Certifying the spin gap of an acyclic C₁₁H₁₃ non-Kekulé triradical in the extended Hubbard model

The molecule is C₁₁H₁₃, with the SMILES [CH2]C(=C)C([CH2])=CC([CH2])=CC=C. Its 11 carbons, numbered in that order, have one π orbital each, and the 10 bonds are 1–2–3, 4–5, 6–7–8, 9–10–11, 2–4, 4–6 and 7–9. The Hamiltonian is H = −t Σ hᵢⱼ + U Σ nᵢ↑nᵢ↓ + V Σ (nᵢ − 1)(nⱼ − 1), where hᵢⱼ = Σσ (c†ᵢσ cⱼσ + h.c.) hops along a bond. Here t = 1, U = 3 and V = 0.5 on the bonds, so energies are in units of t.

For 11 π electrons in this finite lattice model, E(S) is the lowest energy with total spin S. Which spin lies lowest, and by how much?

Bounds are rounded outwards (lower ones down, upper ones up). Gaps and ratios come from the rounded numbers.

The Hückel levels are ±2.144, ±1.784, ±1.218, ±0.858 and 0 (three times), so 11 free electrons leave an open shell, with three in the three orbitals at 0. That level is spanned by |1⟩ − |3⟩, |5⟩ − |6⟩ + |8⟩ and |5⟩ − |6⟩ + |9⟩ − |11⟩. Atoms 2, 5, 6, 8, 9 and 11 form one sublattice, against five in the other, so Ovchinnikov's rule suggests S = 1/2. The table has the first four of the six possible spins.

S | multiplets | free electrons | E(S) ≤ (Lanczos vector)
1/2 | 104,544 | −12.01 | −7.1787
3/2 | 81,675 | −12.01 | −7.1406
5/2 | 24,200 | −10.29 | −6.1276
7/2 | 2,904 | −7.86 | −4.6761

The trial states suggest Δ = E(3/2) − E(1/2) ≈ 0.0381, but a positive lower bound on Δ needs a lower bound on E(3/2) above −7.1787. We minimize ⟨H⟩ over moments for which ⟨A†B⟩ is a positive semidefinite matrix, and verify the dual solution in interval arithmetic. The sector enters as ⟨A†Z⟩ = 0 for Z = Σnᵢ − 11 and the total Sᶻ − S and S⁺, which annihilate a multiplet's top state. Moments are averaged over particle–hole conjugation and the symmetry (1↔3). Rung 0 draws A and B from 1, cᵢσ, nᵢ, nᵢ↑nᵢ↓, cᵢ↑cᵢ↓ and the spins Sᵢ, and each later rung adds a family, all together with adjoints, spin-rotated images and i ↔ j.

rung | added | moments | seconds | E(1/2) ≥ | E(3/2) ≥ | Δ ≥ | Δ ≤
0 | – | 387 and 387 | 0.5 | −12.0093 | −12.0093 | −4.8306 | 4.8687
1 | nᵢ↓cᵢ↑ on the 11 atoms | 524 and 524 | 0.9 | −8.6491 | −8.2639 | −1.0852 | 1.5085
2 | c†ᵢσ cⱼσ′ and cᵢσ cⱼσ′ on the 10 bonds | 1167 and 1167 | 6.5 | −7.7790 | −7.5181 | −0.3394 | 0.6384
3 | Sᶻᵢcⱼ↑ + S⁻ᵢcⱼ↓ on the 10 bonds | 1564 and 1564 | 11 | −7.4360 | −7.3432 | −0.1645 | 0.2954
4 | nᵢcⱼ↑ on the 10 bonds | 2179 and 2179 | 27 | −7.3978 | −7.2884 | −0.1097 | 0.2572
5 | c†ⱼ↓cᵢ↑cᵢ↓ on the 10 bonds | 3002 and 3002 | 53 | −7.3712 | −7.2574 | −0.0787 | 0.2306
6 | Sᶻᵢcₖ↑ + S⁻ᵢcₖ↓ on the 12 pairs i, k two bonds apart | 4344 and 4344 | 126 | −7.2835 | −7.2164 | −0.0377 | 0.1429

No rung proves Δ > 0: the last leaves 0.0758 between the bounds on E(3/2), which is 2.0 times the expected gap. The differences of each rung's two lower bounds, 0.3852, 0.2609, 0.0928, 0.1094, 0.1138 and 0.0671 from rung 1 on, are only estimates. At rung 4, a rotation-invariant mixture with only ⟨S²⟩ ≥ 15/4 has 1047 moments and gives E(3/2) ≥ −7.4226, a loss of 0.1342. Keeping Sᶻ = 3/2 but dropping the condition on S⁺ gives −7.2897, a loss of 0.0013.

Some uncertified moments at rung 6, beside the symmetry-averaged trial states', are:

moment | S = 1/2, optimum | S = 1/2, trial | S = 3/2, optimum | S = 3/2, trial
⟨Sᶻ₁⟩ | −0.060 | −0.105 | 0.285 | 0.284
⟨Sᶻ₂⟩ | 0.021 | 0.037 | −0.066 | −0.069
⟨Sᶻ₄⟩ | −0.036 | −0.053 | −0.048 | −0.065
⟨Sᶻ₅⟩ | 0.108 | 0.138 | 0.213 | 0.213
⟨Sᶻ₆⟩ | 0.119 | 0.147 | 0.223 | 0.247
⟨Sᶻ₇⟩ | −0.055 | −0.073 | −0.089 | −0.108
⟨Sᶻ₈⟩ | 0.197 | 0.218 | 0.315 | 0.318
⟨Sᶻ₉⟩ | 0.160 | 0.188 | 0.234 | 0.254
⟨h₁₂⟩ | 1.150 | 1.154 | 1.152 | 1.167
⟨h₂₄⟩ | 0.692 | 0.672 | 0.652 | 0.608
⟨h₄₅⟩ | 1.239 | 1.262 | 1.256 | 1.305
⟨h₄₆⟩ | 1.029 | 1.002 | 1.007 | 0.984
⟨h₆₇⟩ | 0.955 | 0.925 | 0.958 | 0.936
⟨h₇₈⟩ | 1.127 | 1.163 | 1.121 | 1.155
⟨h₇₉⟩ | 0.946 | 0.920 | 0.935 | 0.916
⟨h₉,₁₀⟩ | 1.075 | 1.038 | 1.057 | 1.041
electrons per orbital at −1.218 | 1.860 | 1.855 | 1.857 | 1.855
electrons per orbital at −0.858 | 1.793 | 1.786 | 1.780 | 1.802
electrons per orbital at 0.000 | 1.000 | 1.000 | 1.000 | 1.000
electrons per orbital at 0.858 | 0.207 | 0.214 | 0.220 | 0.198
electrons per orbital at 1.218 | 0.140 | 0.145 | 0.143 | 0.145

For other values of V the first rungs give these lower bounds on Δ.

V | E(1/2) ≤ | E(3/2) ≤ | difference | rung 1 | rung 2 | rung 3 | rung 4
0 | −6.621 | −6.580 | 0.041 | −0.466 | −0.364 | −0.124 | −0.103
0.375 | −7.031 | −6.992 | 0.039 | −0.911 | −0.343 | −0.153 | −0.105
0.75 | −7.490 | −7.454 | 0.036 | −1.483 | −0.343 | −0.197 | −0.125
1.5 | −8.609 | −8.580 | 0.029 | −3.138 | −0.476 | −0.414 | −0.223
3 | −15.182 | −12.889 | 2.293 | −4.854 | 0.180 | 0.180 | 0.862